The Hartree–Fock weight in tetracyanoquinodimethane, from energy moments

Tetracyanoquinodimethane, C₁₂H₄N₄, has the SMILES N#CC(C#N)=C1C=CC(=C(C#N)C#N)C=C1, whose order numbers its heavy atoms. It is held planar, with these (y, z) in Å and their images under y → −y and z → −z: N1 (−2.21, 4.17), C2 (−1.21, 3.57), C3 (0, 2.82), C6 (0, 1.43), C7 (1.24, 0.68). Hydrogens lie on the outer bisectors, with C–H = 1.09 Å. Ĥ is the Coulomb Hamiltonian of 6 of its 16 valence π electrons (98 electrons in all are frozen) in 11 orbitals: π₆² π₇² π₈² of Hartree–Fock (RHF) in 6-31G, and the 8 virtual π combinations closest to the STO-3G space. Its rounded integrals define a finite-basis problem, not the continuum one. Energies are in mEh, with totals counted from E(RHF) = −674.164 Eh. The Fock levels are π₆ −448 (18% each on C6 and C9), π₇ −435, π₈ −340 (21% each on C10 and C3), π₉ −28 (16% each on C10 and C3), π₁₀ 146 (25% each on C6 and C9), π₁₁ 178, π₁₂ 253, π₁₃ 254, π₁₄ 308, π₁₅ 394 (13% each on C10 and C3) and π₁₆ 431 (11% each on C6 and C9). Percentages are uncertified weights of orbitals on atoms and, below, of vectors in excitations i → a of the RHF determinant (only the largest are listed).

ψ is the lowest of 2335 ¹Ag states (in D₂h), with energy E₀. Bound w = |⟨Φ|ψ⟩|², for the RHF determinant Φ, from its Lanczos coefficients a_k (diagonal) and b_k, which encode its energy moments, and a sharp floor under the second level. Bounds are rounded outwards. Widths are taken from the printed bounds; other table entries, intermediate steps and diagnostics use unrounded values.

As exceptions, (V/D)², the share of the variance and the share of the slack come from the printed numbers.

The second ¹Ag level (37% π₈² → π₉²), rounded down, is β = 160. A verified Cholesky factorization of Ĥ − β plus a rank-one term proves that only ψ lies below it (this step needs the whole matrix, and is not timed below). So w is Φ's whole weight below 160. These are the heaviest excitations in ψ, each with the norm V and mean energy D of its part of ĤΦ, and the first-order weight (V/D)² (all uncertified):
excitation | coupling V | energy D | (V/D)² | weight in ψ
π₈² → π₉² | 54 | 327 | 0.027 | 0.029
π₆ π₈ → π₉ π₁₀ | 59 | 640 | 0.0085 | 0.012
π₇² → π₁₁² | 81 | 740 | 0.012 | 0.0095
π₇ π₈ → π₉ π₁₁ | 46 | 614 | 0.0056 | 0.0088
π₇ π₈ → π₁₁ π₁₄ | 54 | 954 | 0.0032 | 0.0031

Their V² make up 44% of the variance, b₁² = 203.03². With a₁ = 0, Cantelli's inequality gives w ≥ 160²/(160² + 203.03²) ≈ 0.383. Next, a₂ = 900.46, so the Ritz values are 450.23 ∓ √(450.23² + 203.03²) = −43.66 and 944.12. As E₀ is below the first, averaging (Ĥ − 944.12)² in Φ gives w ≤ (203.03² + 944.12²)/987.78² ≈ 0.956 (Gauss). For the other side, the pivots of the Lanczos matrix minus β start from d₁ = −160, with d₂ = 900.46 − 160 + 203.03²/160 = 998.1. Closing the chain with a* = β + b₂²/d₂ = 160 + 409.18²/998.1 = 327.7 makes β an eigenvalue, with the levels −73.9, 160 and 1142.1 (Gauss–Radau) and the lowest eigenvector (1, −0.3641, 0.3709). No spectrum with these moments has less weight below β (Chebyshev–Markov–Stieltjes), so w ≥ 1/(1 + 0.3641² + 0.3709²) ≈ 0.787.

Repeating this for 10 steps (37 ms to find a_k and b_k), the lowest levels also enclose E₀ (Lehmann, Ritz). The last column uses the uncertified w = 0.91106:
k | a_k | b_k | d_k | a* | E₀ ≥ | E₀ ≤ | w ≥ | w ≤ | width/(1 − w)
1 | 0 | 203 | −160 | −98 | −257.7 | 0 | 0.383 | 1 | 6.9
2 | 900 | 409 | 998 | 328 | −74.0 | −43.6 | 0.787 | 0.956 | 1.9
3 | 1236 | 695 | 908 | 692 | −58.8 | −50.2 | 0.873 | 0.937 | 0.72
4 | 1596 | 810 | 905 | 885 | −55.5 | −52.5 | 0.897 | 0.926 | 0.33
5 | 1783 | 961 | 898 | 1189 | −54.7 | −53.4 | 0.905 | 0.920 | 0.17
6 | 2164 | 953 | 974 | 1091 | −54.38 | −53.89 | 0.9087 | 0.9152 | 0.073
7 | 2131 | 1060 | 1040 | 1240 | −54.26 | −54.05 | 0.9102 | 0.9133 | 0.035
8 | 2101 | 1061 | 861 | 1468 | −54.226 | −54.140 | 0.9107 | 0.9122 | 0.017
9 | 2448 | 1145 | 980 | 1498 | −54.213 | −54.176 | 0.91093 | 0.91160 | 0.0075
10 | 2522 | 1264 | 1024 | 1721 | −54.208 | −54.192 | 0.91101 | 0.91133 | 0.0036

At k = 3, 59% of the slack is in the lower bound, whose spectrum puts 0.086 at 160. The true second level has 0.019, and the heaviest excited levels have 0.019 at 160 (37% π₈² → π₉²), 0.013 at 296 (35% π₈² → π₉²) and 0.0063 at 431 (39% π₆² → π₉²), uncertified. Lowering β to 53 or −11 would leave w ≥ 0.744 or 0.343. Knowing E₀ = −54.20 would give Eckart's w ≥ 160/214.20 ≈ 0.746, and Gordon's w ≤ 1/(1 + (54.20/203.03)²) ≈ 0.934, and then [0.890, 0.920] at k = 2, [0.9055, 0.9146] at k = 3 and [0.9093, 0.9125] at k = 4.